Whole electrons as constraints: disulfur difluoride (FSSF) as the S1–F1 bond stretches, (6e, 6o)

The model geometry is C2, with these bond lengths in Å: S1–F1, S2–F2 1.65; S1–S2 1.92. Angle: F1–S1–S2 108°. Dihedral: F1–S1–S2–F2 −89°. From there S1–F1 is set to r = 1.65, 2.4, 2.8 and 3.3 Å, the pieces moving rigidly. At each point H is the Coulomb Hamiltonian of 6 electrons in the 6 active orbitals of a singlet CASSCF/cc-pVDZ solution, with 22 inner orbitals kept full. This finite model is defined by its integrals in double precision, and its lower bounds say nothing about the continuum.

The active orbitals are rotated to diagonalize their Löwdin population on one side of the bond, A (F1), assigned to A if that exceeds ½, and made natural within each side. At 3.3 Å, A has orbital 1 of these:
1: F1 2p
2: σ(S1–S2); S1 3p 52%, S2 3p 40%
3: σ(S2–F2); F2 2p 71%, S2 3p 24%
4: π*(S1–S2); S1 3p 76%, S2 3p 23%
5: σ*(S2–F2); S2 3p 47%, F2 2p 21%, non-valence 11%
6: σ*(S1–S2); S1 3p 37%, S2 3p 34%, non-valence 17%

E(r) is H's lowest singlet eigenvalue, in millihartree (mEh) from −993.932 hartree, and the stretching energy is E(3.3 Å) − E(1.65 Å). Do the density-matrix lower bounds share out fractions of an electron, and what does it buy to forbid that?

Energy bounds are rounded outwards (lower ones down, upper ones up). The gaps and percentages that follow come from the printed numbers.

⟨H⟩ is linear in the one- and two-electron density matrices (the moments), so its minimum under conditions that every state obeys is a lower bound, here certified in interval arithmetic. The minimizing moments are called the optimum. With annihilators a, occupations n = a†a and their total N, ⟨B†B⟩ ≥ 0 for any linear combination B of monomials aa (D), a†a† (Q) or a†a (G). For aaa (T1) or a†aa (T2), the three-electron terms cancel in ⟨B†B + BB†⟩ ≥ 0. The moments are spin-invariant, and obey the sum rules ⟨X(N − 6)⟩ = ⟨XS_z⟩ = 0 for X = 1 or a†a.

A count K, meaning a sum of occupations with integer coefficients, has integer eigenvalues, so ⟨(K − j)(K − j − 1)⟩ ≥ 0 for every whole j. This cut is linear in the moments. It says that if ⟨K⟩ has the fractional part f, then K's variance is at least f(1 − f), where G only asks for 0.

Full CI gives a numerically exact trial state Ψ, and a stretching energy of 66.312 mEh. Each lower bound below is followed by its gap to the trial energy, as a share of that. N_A counts the active electrons on A, and is listed by its mean and variance (rounded and uncertified).
r | E ≤ | N_A in Ψ | E ≥ by DQG | its N_A | E ≥ by DQG+T1+T2 | its N_A
1.65 Å | −0.039 | 1.299, 0.343 | −0.861 (1.2%) | 1.299, 0.342 | −0.044 (0.0075%) | 1.299, 0.343
2.4 Å | 50.113 | 1.111, 0.125 | 48.976 (1.7%) | 1.112, 0.126 | 50.101 (0.018%) | 1.111, 0.125
2.8 Å | 62.179 | 1.029, 0.038 | 61.181 (1.5%) | 1.030, 0.038 | 62.169 (0.015%) | 1.029, 0.038
3.3 Å | 66.273 | 1.005, 0.007 | 65.354 (1.4%) | 1.005, 0.007 | 66.266 (0.011%) | 1.005, 0.007
At 3.3 Å neither optimum clearly breaks the cut for N_A, but other counts can still be too sharp.

At 3.3 Å, Ψ has the leading weights |122100⟩ 0.967, |120120⟩ 0.015, |222000⟩ 0.0056, |102102⟩ 0.0055 (digits are occupations), and the mean occupations 1.00, 1.98, 1.97, 1.00, 0.04, 0.02. The DQG optimum has 1.01, 1.98, 1.97, 1.00, 0.04, 0.02. A search over coefficients 0 and ±1 now adds, one at a time, cuts that are violated by over 0.001 (n with no arrow counts both spins). Each line describes the optimum under the cuts above it, only the first few are shown, and a sum marked ≈ was taken before rounding. From DQG, each line's cut is the best of up to six tried.

From DQG, where E ≥ 65.354:
K = n₁ + n₄ − n₅↑ has the mean 1.9822 and the variance 0.0143, below 0.9822×0.0178 = 0.0175 (in Ψ, 1.9822 and 0.0177). Imposing ⟨(K − 1)(K − 2)⟩ ≥ 0 gives E ≥ 65.397, with 4.7% of the gap closed.
K = n₁ + n₂↑ + n₄ has the mean 2.9906 and the variance 0.0080, below 0.9906×0.0094 = 0.0093 (in Ψ, 2.9908 and 0.0092). Imposing ⟨(K − 2)(K − 3)⟩ ≥ 0 gives E ≥ 65.411, with 6.2% of the gap closed so far.
K = n₁↑ + n₂↑ + n₃↑ + n₄↑ + n₅↓ + n₆↓ − n₂↓ − n₃↓ − n₄↓ − n₅↑ − n₆↑ has the mean 0.5026 and the variance 0.2478, below 0.5026×0.4974 = 0.2500 (in Ψ, 0.5024 and 0.2524). Imposing ⟨K(K − 1)⟩ ≥ 0 gives E ≥ 65.418, with 7.0% of the gap closed so far.

The lower bounds after a few rounds of such cuts, with the share of each gap that the cut for N_A alone closes, and that all of them close (– if the search found none violated by over 0.001 at the start, or there was no gap):
r | DQG and cuts | N_A alone | all cuts | DQG+T1+T2 and cuts | N_A alone | all cuts
1.65 Å | −0.861 (1.2%) | – | – | −0.044 (0.0075%) | – | –
2.4 Å | 48.976 (1.7%) | – | – | 50.101 (0.018%) | – | –
2.8 Å | 61.191 (1.5%) | – | 1.0% | 62.169 (0.015%) | – | –
3.3 Å | 65.418 (1.3%) | – | 7.0% | 66.266 (0.011%) | – | –

At 3.3 Å, DQG with cuts (2.9 s, the whole search included) is still looser than DQG+T1+T2 without (1.6 s). In this orbital space the stretching energy is at least 65.354 − (−0.039) = 65.393 mEh by DQG, and at least 66.266 − (−0.039) = 66.305 by DQG+T1+T2.